One- and two-photon Jaynes–Cummings model with a Stark term and a Kerr term: bounds on ⟨σz⟩

A doublet (σz = ±1, σ₊ = σ₋† = |↑⟩⟨↓|) couples to an untruncated oscillator a. In units of a's quantum,
H = a†a + 0.1σz + 0.5σz a†a + 0.5a†²a² + 0.2(a²σ₊ + a†²σ₋) + 0.2(aσ₊ + a†σ₋).
Enclose ⟨σz⟩ in the lowest of the states that H connects to |1,↓⟩ (one quantum).

Bounds are rounded outwards (lower ones down, upper ones up), and pivots are rounded down. Widths come from the printed numbers.

a²σ₊ annihilates |1,↓⟩, and aσ₊ and a†²σ₋ alternately generate |1,↓⟩, |0,↑⟩, |2,↓⟩, |1,↑⟩, |3,↓⟩, …. In this chain d(n) = ⟨n|H|n⟩ and β(n) = ⟨n−1|H|n⟩², counting sites from 0.
|j+1,↓⟩: d(2j) = (j+1) − 0.1 − 0.5(j+1) + 0.5j(j+1) = 0.5j² + j + 0.4, β(2j) = 0.04j(j+1).
|j,↑⟩: d(2j+1) = j + 0.1 + 0.5j + 0.5j(j−1) = 0.5j² + j + 0.1, β(2j+1) = 0.04(j+1).
Thus d = 0.4, 0.1, 1.9, 1.6, 4.4, 4.1, 7.9, 7.6, … and β = 0, 0.04, 0.08, 0.08, 0.24, 0.12, 0.48, 0.16, ….

The lowest state is a trial state for H + εσz, whose lowest level therefore obeys E(ε) ≤ E(0) + ε⟨σz⟩. So E(0) is needed from above, and E(±ε) from below. The state ψ = (46, −100, 15, −3) has Σψ² = 12350 and Σdψ² = 846.4 + 1000 + 427.5 + 14.4 = 2288.3, and the links subtract 2(4600√0.04 + 1500√0.08 + 45√0.08) ≥ 2713.9, so ⟨H⟩ ≤ (2288.3 − 2713.9)/12350 ≤ −0.0344. Its own value of σz, (−2116 + 10000 − 225 + 9)/12350 ≈ 0.621, is no bound.

For ε = 0.05, d(2j) = 0.5j² + j + 0.35 and d(2j+1) = 0.5j² + j + 0.15. For any weight q > 0, a link can lower the energy by at most qψ(n)² + (β/q)ψ(n−1)², by a completed square. So H ≥ diag R, with R(n) = d(n) − q(n) − β(n+1)/q(n+1) and q(0) = 0. The weights q(2j) = 0.64(j+1) and q(2j+1) = 0.64(j+1) give, for n ≥ 1,
R(2j) = 0.5j² + j + 0.35 − 0.64(j+1) − 0.0625 = 0.5j² + 0.36j − 0.3525,
R(2j+1) = 0.5j² + j + 0.15 − 0.64(j+1) − 0.0625(j+1) = 0.5j² + 0.2975j − 0.5525.
Beyond site 3, R(n) ≥ R(5) = 2.0425 ≥ x = −0.0067, so there the pivots of H − x, eliminated inwards by p(n) = d(n) − x − β(n+1)/p(n+1), are at least q(n). From q(4) = 1.92, rounding down:
p(3): 1.6567 − 0.24/1.92 → 1.5317
p(2): 1.8567 − 0.08/1.5317 → 1.8044
p(1): 0.1567 − 0.08/1.8044 → 0.1123
p(0): 0.3567 − 0.04/0.1123 → 0.0005
All are positive, so E(0.05) ≥ −0.0067.

For ε = −0.05, d(2j) = 0.5j² + j + 0.45 and d(2j+1) = 0.5j² + j + 0.05. The same q gives R(2j) = 0.5j² + 0.36j − 0.2525 and R(2j+1) = 0.5j² + 0.2975j − 0.6525. Beyond site 3, R(n) ≥ R(5) = 1.9425 ≥ x = −0.0681, and from q(4) = 1.92:
p(3): 1.6181 − 0.24/1.92 → 1.4931
p(2): 2.0181 − 0.08/1.4931 → 1.9645
p(1): 0.1181 − 0.08/1.9645 → 0.0773
p(0): 0.5181 − 0.04/0.0773 → 0.0006
So E(−0.05) ≥ −0.0681.

Hence ⟨σz⟩ ≥ (−0.0067 + 0.0344)/0.05 = 0.554 and ⟨σz⟩ ≤ (−0.0344 + 0.0681)/0.05 = 0.674. With more digits in the energies:
last site kept | ε | lower | upper | width/range of σz
1 | ±0.1 | 0.02 | 1.27 | 0.63
1 | ±0.01 | −4.5 | 5.8 | 5.2
1 | ±0.001 | −51 | 52 | 52
3 | ±0.1 | 0.48 | 0.71 | 0.12
3 | ±0.01 | 0.602 | 0.639 | 0.019
3 | ±0.001 | 0.54 | 0.70 | 0.080
6 | ±0.1 | 0.48 | 0.71 | 0.12
6 | ±0.01 | 0.609 | 0.631 | 0.011
6 | ±0.001 | 0.6193 | 0.6215 | 0.0011

The curvature −E″(0) ≈ 2.1 adds about 2.1|ε| to the width at small ε, while errors in the energies are divided by |ε|. From the row with last site 6 and ε = ±0.001, 0.6193 ≤ ⟨σz⟩ ≤ 0.6215.